An off-centre donor in a parabolic well and a perpendicular magnetic field

The confinement has ω_z = 0.5, and B = 1 lies along z. In effective atomic units and without spin, H = ½(p + A)² + 0.125(z − 0.5)² − 1/r, with A = (−½y, ½x, 0). Enclose E, the lowest level with L_z = m = −1, in the 3D continuum.

Bounds, including intermediate ones, are rounded outwards (lower ones down, upper ones up). Gaps and percentages come from the printed numbers.

In this sector H = H₀ − 1/r with H₀ = ½p² + 0.125ρ² + 0.125z² − 0.125z − 0.46875, where ρ² = x² + y². Its transverse frequency is 0.5. Its spectrum in the sector starts at E₀ = 2·0.5 + 0.5·0.5 − 0.5 = 0.75.

Dropping the harmonic terms leaves the Coulomb level n = 2, so E ≥ −1/8 − 0.5. By the diamagnetic inequality, 0.4(p + A)² − 1/r ≥ −0.5/0.8. The rest of H is at least 0.2118, so E ≥ −0.4132. The tangent 0.125ρ² ≥ 0.433 − 0.375/ρ² turns |m| = 1 into 0.5 and n into 1.5, so dropping the well in z, E ≥ −0.2893. Giving 0.195p² to the attraction puts its level n = 2 at −0.125/0.39. Then H₀ − 0.195p² starts at 1.25·√0.61 − 0.5 ≥ 0.4762. Together, E ≥ 0.1556. From above, the trial function r e^(−λr) with nℓ = 2p has ⟨H⟩ = 0.5λ² − 0.5λ − 0.46875 + 0.9375/λ², and λ = 1.3 gives E ≤ 0.2810.

To prove E ≥ ε, show that H − ε has no negative eigenvalue. For a share t of the kinetic energy, write H − ε = [t(p² + λ²)/2 − 1/r] + W. The bracket is diagonal in the Sturmians, which are Coulomb functions with the common exponent λ and ⟨1/r⟩ = 1. Its entries are tλn − 1, with n = radial nodes + ℓ + 1, so only the first few are negative. If W ≥ 0, then W ≥ WP(PWP)⁻¹PW for any projector P (Aronszajn), and with P on a few Sturmians that leaves a finite matrix. For one function φ, with w = ⟨s, Wφ⟩ on each Sturmian s, the determinant changes sign, so that one negative eigenvalue is lifted, if ⟨φ, Wφ⟩ + Σw²/(tλn − 1) < 0. Sturmians left out of a table have w = 0.

Take t = 0.312, λ = 1.5 and ε = 0.1849. Then H₀ − 0.156p² starts at 1.25·√0.688 − 0.5 ≥ 0.53682. That is at least ε + tλ²/2 = 0.5359, so W ≥ 0. For the single Sturmian φ with nℓ = 2p,
  Wφ = [2.064/r − 1.77865 + 0.125ρ² + 0.125z² − 0.125z]φ.
The table has each operator's element between s and φ at λ = 1. By scaling, w is their sum with the weights −1.77865/1.5 ≈ −1.18577, 0.125/1.5³ ≈ 0.0370370, 0.125/1.5³ ≈ 0.0370370 and −0.125/1.5² ≈ −0.0555556, plus 2.064 for s = φ.
s (nℓ) | overlap | ρ² | z² | z | w | tλn − 1 | w²/(tλn − 1)
2p | 2 | 12 | 3 | 0 | 0.2480 | −0.064 | −0.9610
3p | −1 | −18 | −9/2 | 0 | 0.3524 | 0.404 | 0.3074
3d | 0 | 0 | 0 | 3 | −0.1667 | 0.404 | 0.06878
4p | 0 | 18√10/5 | 9√10/10 | 0 | 0.5270 | 0.872 | 0.3185
4d | 0 | 0 | 0 | −√6/2 | 0.06804 | 0.872 | 0.005309
4f | 0 | −8√15/5 | 8√15/5 | 0 | 0 | 0.872 | 0
5p | 0 | −6√5/5 | −3√5/10 | 0 | −0.1242 | 1.34 | 0.01151
5f | 0 | 2√30/5 | −2√30/5 | 0 | 0 | 1.34 | 0
The last column and ⟨φ, Wφ⟩ = 0.2480 add up to −0.0015 < 0. That lifts the bracket's only negative entry, so E ≥ 0.1849.

Now P takes all Sturmians with n ≤ N. The upper bound is Rayleigh–Ritz's in the same shells, with its own λ, and both are checked in interval arithmetic.
N | functions | λ | t | lower | upper | gap/binding | seconds, given λ
2 | 1 | 1.5 | 0.312 | 0.1850 | 0.281 | 0.17 | 0.01
3 | 3 | 2 | 0.2112 | 0.1874 | 0.211 | 0.042 | 0.01
4 | 6 | 2.5 | 0.1487 | 0.1884 | 0.1957 | 0.013 | 0.01
6 | 15 | 2.5 | 0.1485 | 0.18939 | 0.19014 | 0.0013 | 0.02
8 | 28 | 2.5 | 0.1484 | 0.189468 | 0.189568 | 1.8e-4 | 0.03
11 | 55 | 3 | 0.1089 | 0.1895315 | 0.18953354 | 3.6e-6 | 0.04
15 | 105 | 3 | 0.1 | 0.1895333586 | 0.1895333642 | 1.0e-8 | 0.03
The binding energy obeys 0.5604666358 ≤ E₀ − E ≤ 0.5604666414, and relative gaps use its lower end. The earlier lower bounds fall short of the best upper one by 145% (free atom), 108% (diamagnetic inequality), 85% (tangent), 6.1% (shared kinetic energy) and 0.83% (one-function projection).

Keeping only the lowest angular momenta, at N = 8 and the same λ, with t searched afresh:
max ℓ | its weight in ψ at N = 15 (uncertified) | lower | upper
1 | 0.96907 | 0.1859 | 0.210
2 | 0.03046 | 0.18942 | 0.19011
3 | 4.6e-4 | 0.189468 | 0.189576
4 | 4.6e-6 | 0.189468 | 0.189568
5 | 3.4e-8 | 0.189468 | 0.189568

The best Ritz function's moments (uncertified), with the first trial's in brackets, are ⟨1/r⟩ ≈ 0.607 (0.650), ⟨ρ²⟩ ≈ 3.18 (3.55), ⟨z²⟩ ≈ 0.906 (0.888) and ⟨z⟩ ≈ 0.317 (0).

Varying B:
B | E₀ | binding at least | at most
0.35 | 0.425 | 0.38440 | 0.38441
0.7 | 0.6 | 0.49204 | 0.49205
1 | 0.75 | 0.56046 | 0.56047
1.4 | 0.95 | 0.63404 | 0.63405

The sector's lowest level of H + gz is concave in g, and its slope is the mean ⟨z⟩. So the chords between lower bounds at ±g and E ≤ 0.1895333642 enclose that mean.
g | lower at g | lower at −g | mean ≥ | ≤
0.04 | 0.2001423019 | 0.1747506587 | 0.26 | 0.37
0.004 | 0.1907802741 | 0.1882447351 | 0.311 | 0.323
0.0004 | 0.1896599252 | 0.1894063750 | 0.3164 | 0.3175